Ground-state bootstrap of a Fermi–Pasta–Ulam–Tsingou chain with fixed ends

On the whole of ℝ², with ħ = 1, H = ½(p_x² + p_y²) + V and
  V = −[x² + (y − x)² + y²] + 0.5[x³ + (y − x)³ − y³] + [x⁴ + (y − x)⁴ + y⁴].
Bound the ground energy E₀ on both sides.

Bounds, including derived ones, are rounded outwards (lower ones down, upper ones up). Widths, growth factors and percentages come from the printed numbers, and keep two significant digits.

Expanded, V = 2x⁴ − 4x³y + 6x²y² − 4xy³ + 2y⁴ + 1.5x²y − 1.5xy² − 2x² + 2xy − 2y². The ground state is invariant under (x, y) → (−y, −x). The partial derivatives of V are
  V_x = 8x³ − 12x²y + 12xy² − 4y³ + 3xy − 1.5y² − 4x + 2y
  V_y = −4x³ + 12x²y − 12xy² + 8y³ + 1.5x² − 3xy + 2x − 4y
Stationarity, ⟨[H, O]⟩ = 0, gives
  O = xp_x: ⟨p_x²⟩ = 8⟨x⁴⟩ − 12⟨x³y⟩ + 12⟨x²y²⟩ − 4⟨xy³⟩ + 3⟨x²y⟩ − 1.5⟨xy²⟩ − 4⟨x²⟩ + 2⟨xy⟩
  O = p_x: 8⟨x³⟩ − 12⟨x²y⟩ + 12⟨xy²⟩ − 4⟨y³⟩ + 3⟨xy⟩ − 1.5⟨y²⟩ − 4⟨x⟩ + 2⟨y⟩ = 0
So E₀ = ⟨ε⟩, with ε = 6x⁴ − 12x³y + 18x²y² − 12xy³ + 6y⁴ + 3.75x²y − 3.75xy² − 4x² + 4xy − 4y².

Every state has ⟨O†O⟩ ≥ 0, and the ground state also has ⟨O†[H, O]⟩ ≥ 0, as O cannot lower its energy. For O = ∂_x + W, with a polynomial W, these are ⟨P⟩ ≥ 0 and ⟨N⟩ ≥ 0, where
  P = xV_x + W² − W_x, N = ½V_xx − 2WV_x + 0.5|∇W|², and likewise in the other variables.

From below:
  O = ∂_x − 0.1 + 1.3x − 0.4y + 0.3x² + 0.4xy − 0.3y²: P₁ = 8.09x⁴ − 11.76x³y + 11.98x²y² − 4.24xy³ + 0.09y⁴ + 0.78x³ + 3.8x²y − 2.6xy² + 0.24y³ − 2.37x² + 0.88xy + 0.22y² − 0.86x − 0.32y − 1.29
  O = ∂_y + 0.1 − 0.4x + 1.3y + 0.3x² − 0.4xy − 0.3y²: P₂ = 0.09x⁴ − 4.24x³y + 11.98x²y² − 11.76xy³ + 8.09y⁴ − 0.24x³ + 2.6x²y − 3.8xy² − 0.78y³ + 0.22x² + 0.88xy − 2.37y² + 0.32x + 0.86y − 1.29
  ε − 0.5P₁ − 0.5P₂ = 1.91x⁴ − 4x³y + 6.02x²y² − 4xy³ + 1.91y⁴ − 0.27x³ + 0.55x²y − 0.55xy² + 0.27y³ − 2.925x² + 3.12xy − 2.925y² + 0.27x − 0.27y + 1.29
This equals 0.07 + vᵀGv, where the positive pivots of G's Gaussian elimination show that it is a sum of squares:
  v = (y², xy, x², y, x, 1), G = [1.91, −2, 1.85, 0.135, −0.158, −1.49; −2, 2.32, −2, −0.117, 0.117, 1.58; 1.85, −2, 1.91, 0.158, −0.135, −1.49; 0.135, −0.117, 0.158, 0.055, −0.02, −0.135; −0.158, 0.117, −0.135, −0.02, 0.055, 0.135; −1.49, 1.58, −1.49, −0.135, 0.135, 1.22], pivots ≈ 1.9, 0.23, 0.10, 0.031, 0.030, 0.021
Hence E₀ ≥ 0.07.

From above:
  O = ∂_x + 3.4x − 0.3y: N₃ = −54.4x⁴ + 86.4x³y − 88.8x²y² + 34.4xy³ − 2.4y⁴ − 20.4x²y + 12xy² − 0.9y³ + 39.2x² − 28xy + 7.2y² + 1.5y + 3.825
  O = ∂_y − 0.3x + 3.4y: N₄ = −2.4x⁴ + 34.4x³y − 88.8x²y² + 86.4xy³ − 54.4y⁴ + 0.9x³ − 12x²y + 20.4xy² + 7.2x² − 28xy + 39.2y² − 1.5x + 3.825
  −ε − 0.125N₃ − 0.125N₄ − 0.024V_x + 0.024V_y = 1.1x⁴ − 3.1x³y + 4.2x²y² − 3.1xy³ + 1.1y⁴ − 0.4005x³ + 0.876x²y − 0.876xy² + 0.4005y³ − 1.764x² + 2.856xy − 1.764y² + 0.3315x − 0.3315y − 0.95625
This equals −1.84 + vᵀGv:
  v = (y², xy, x², y, x, 1), G = [1.1, −1.55, 0.861, 0.20025, −0.156, −0.911; −1.55, 2.478, −1.55, −0.282, 0.282, 1.45; 0.861, −1.55, 1.1, 0.156, −0.20025, −0.911; 0.20025, −0.282, 0.156, 0.058, −0.022, −0.16575; −0.156, 0.282, −0.20025, −0.022, 0.058, 0.16575; −0.911, 1.45, −0.911, −0.16575, 0.16575, 0.88375], pivots ≈ 1.1, 0.29, 0.040, 0.022, 0.020, 0.034
Hence E₀ ≤ 1.84.

Give weight 1 to x and y and weight 2 to each momentum. Both conditions, for all O up to a total weight, and stationarity, for products of two such O, form a semidefinite program in the moments. Its least and greatest ⟨H⟩ bound E₀, and its duals are checked exactly. The width between the bounds is relative to the zero-point energy, E₀ − min V ≈ 1.62.

constraints | free moments | lower | upper | width | seconds
⟨V⟩ with position moments only | 8 | −0.7590 | none | — | 0.02
weight 2, without ⟨O†[H, O]⟩ ≥ 0 | 7 | 0.19 | none | — | 0.02
weight 2 (8 operators) | 9 | 0.19 | 1.54 | 0.83 | 0.04
weight 3 (16 operators) | 19 | 0.840 | 1.06 | 0.14 | 0.07
weight 4 (30 operators) | 29 | 0.85828 | 0.8645 | 0.0038 | 0.2
weight 5 (50 operators) | 47 | 0.85842016 | 0.858445 | 1.5×10⁻⁵ | 0.6
weight 6 (80 operators) | 64 | 0.85842085 | 0.85842104 | 1.2×10⁻⁷ | 2

Trial states give E₀ ≤ 1.06 (Hartree product) and E₀ ≤ 0.85842087 (44 oscillator states a variable). The bootstrap's upper bound passes the first at weight 4.

With constraints left out at weight 4, each bound's distance from the opposite end of the best interval, [0.85842085, 0.85842087], grows by the factor in brackets:

restriction | lower | upper
no product of two momenta | 0.8570 (×10) | 0.8665 (×1.3)
no O above weight 2 mixes variables | 0.801 (×410) | 1.03 (×28)
⟨O†O⟩ only without momenta | 0.38 (×3400) | 1.11 (×41)
⟨O†[H, O]⟩ ≥ 0 only to weight 3, stationarity kept | 0.842 (×120) | 1.06 (×33)
⟨O†O⟩ only to weight 3 | 0.847 (×81) | 0.97 (×18)

The same constraints bound other means. The further columns are uncertified.

mean of | certified at weight 4 | a loose optimum at weight 2, without ⟨O†[H, O]⟩ ≥ 0 | Hartree product state
x | [0.0211, 0.0235] | 0.021 | 0.055
x² | [0.3254, 0.3286] | 0.44 | 0.25
xy | [0.1119, 0.1154] | 0.12 | −0.0030
x⁴ | [0.2793, 0.2818] | 0.32 | 0.17
p_x² | [0.9389, 0.9435] | 0.66 | 1.04

O = x + y − 0.07x² + 0.07y² − 0.07x³ − 0.07x²y − 0.07xy² − 0.07y³ has zero mean, ⟨O[H, O]⟩ ≤ 0.8132 and ⟨O²⟩ ≥ 0.7252, so E₁ − E₀ ≤ 1.122 (diagonalization gives 1.105). The variance of x is at least 0.324, so the dipole sum rule makes its polarizability at least 4 × 0.324² ≥ 0.419. A Gaussian with variances 0.24 and 0.24, centred at (0.04, −0.04), gives E₀ ≤ 1.103, above the best upper bound by 15% of the zero-point energy.